A four-state model of the number of promoted electrons in 2-pyrone, bounded by hand

2-Pyrone, C₅H₄O₂, is the planar ring O–C(O)–CH–CH–CH–CH, numbered 1 to 6 in that order, with O7 on C2. The ring atoms lie on a circle in the yz plane, with z pointing from its centre to O1 and numbers increasing from +z towards +y, and outside bonds are radial. It has O1–C2 = 1.39, C2–C3 = 1.47, C3–C4 = 1.36, C4–C5 = 1.44, C5–C6 = 1.36, C6–O1 = 1.33, C2–O7 = 1.20 and C–H = 1.09 Å. Take the Coulomb Hamiltonian Ĥ of 8 π electrons (42 more are frozen) in 7 orbitals: π₁² π₂² π₃² π₄² of Hartree–Fock (RHF) in cc-pVDZ, and the 3 virtual π combinations closest to the STO-3G space. A is the number of promoted electrons, the total occupation of the orbitals that RHF leaves empty.

Keep only the RHF determinant Φ and the normalized parts π₄² → π₅² of ĤΦ, π₃² → π₅² of ĤΦ and π₄² → π₆² of ĤΦ. In that order, rounding defines a finite model. With rows separated by semicolons, the energy above Φ's, in 0.01 Eh, is
H = [0, 6, 7, 6; 6, 55, 8, 6; 7, 8, 78, 0; 6, 6, 0, 75],
and A = 0.1B, with
B = [0, 0, 0, 0; 0, 20, 0, 0; 0, 0, 20, 0; 0, 0, 0, 20].
Enclose ⟨B⟩ in the lowest eigenvector ψ of H, whose eigenvalue is E₀. Bounds are rounded outwards.

The bounds on s² and 2sΔ, and the second proof's energy U, are rounded up before they are used. Widths and the percentage come from the printed numbers.

Without its first row and column, H has Gershgorin discs that start at 55 − 8 − 6 = 41, 78 − 8 = 70 and 75 − 6 = 69. By interlacing, its second eigenvalue is at least β = 41. The discs of B give 0 ≤ B ≤ 20. A trial vector with mean energy U and variance σ² is within an angle of ψ whose sine s obeys s² ≤ σ²/(σ² + (β − U)²). If B has mean b and variance Δ² in it, splitting ψ along and across it gives b − 2sΔ − s²(b − 0) ≤ ⟨B⟩ ≤ b + 2sΔ + s²(20 − b).

Φ itself has U = b = 0, σ² = 6² + 7² + 6² = 121 and Δ² = 0. So s² ≤ 121/(121 + 41²) ≈ 0.0672, 2sΔ ≤ 0, and ⟨B⟩ lies in [0.0, 1.4].

First-order perturbation theory gives (1, −6/55, −7/78, −6/75), and 20 times that rounds to v = (20, −2, −2, −2). Then v·v = 412, Hv = (−38, −18, −32, −42) and Bv = (0, −40, −40, −40), so U = −576/412 ≈ −1.39806, σ² = 4556/412 − U² ≈ 9.1037, b = 240/412 ≈ 0.583 and Δ² = 4800/412 − b² ≈ 11.31. So s² ≤ 9.1037/(9.1037 + 42.398²) ≈ 0.00504, 2sΔ ≤ 0.478, and ⟨B⟩ lies in [0.1, 1.2].

Correcting each entry but the first by its residual over H_ii − U gives (20, −2 + 20.8/56.4, −2 + 34.8/79.4, −2 + 44.8/76.4), and 5 times that rounds to v = (100, −8, −8, −7). Then v·v = 10177, Hv = (−146, 54, 12, 27) and Bv = (0, −160, −160, −140), so U = −15317/10177 ≈ −1.505060, σ² = 25105/10177 − U² ≈ 0.20163, b = 3540/10177 ≈ 0.348 and Δ² = 70800/10177 − b² ≈ 6.836. So s² ≤ 0.20163/(0.20163 + 42.505²) ≈ 0.000112, 2sΔ ≤ 0.0554, and ⟨B⟩ lies in [0.29, 0.41].

A second proof needs no gap. If H + λB − L is positive, its mean in ψ gives λ⟨B⟩ ≥ L − E₀ ≥ L − U, with U = −1.505 from the last v. Each L is just under the lowest eigenvalue of H + λB, found numerically, at the best of 12 round λ of each sign. For λ = 0.2 and L = −1.4372 that matrix is [1.4372, 6, 7, 6; 6, 60.4372, 8, 6; 7, 8, 83.4372, 0; 6, 6, 0, 80.4372]. Eliminating from the last row up, exactly but shown rounded, leaves [0.98965, 5.55245, 7; 5.55245, 59.98965, 8; 7, 8, 83.4372], then [0.40238, 4.88128; 4.88128, 59.2226], and finally 0.40238 − 4.88128²/59.2226 ≈ 5×10⁻⁵. All pivots are positive, so ⟨B⟩ ≥ (−1.4372 + 1.505)/0.2 = 0.339.

For λ = −0.2 and L = −1.587 that matrix is [1.587, 6, 7, 6; 6, 52.587, 8, 6; 7, 8, 75.587, 0; 6, 6, 0, 72.587]. Eliminating from the last row up, exactly but shown rounded, leaves [1.09104, 5.50404, 7; 5.50404, 52.09104, 8; 7, 8, 75.587], then [0.44278, 4.76318; 4.76318, 51.24434], and finally 0.44278 − 4.76318²/51.24434 ≈ 5×10⁻⁵. All pivots are positive, so ⟨B⟩ ≤ (−1.587 + 1.505)/(−0.2) = 0.41.

The second proof's interval is 1.7 times narrower than the first proof's best. Together they put ⟨B⟩ in [0.339, 0.41], and this model's ⟨A⟩ in [0.0339, 0.041]. Diagonalization (uncertified) gives E₀ = −1.5083, a second eigenvalue of 51.2 against β = 41, and ⟨B⟩ = 0.374, of whose size the width is 19%. With all ¹A′ states of these orbitals, ⟨A⟩ would be 0.18; the bounds cover neither the truncation nor the rounding.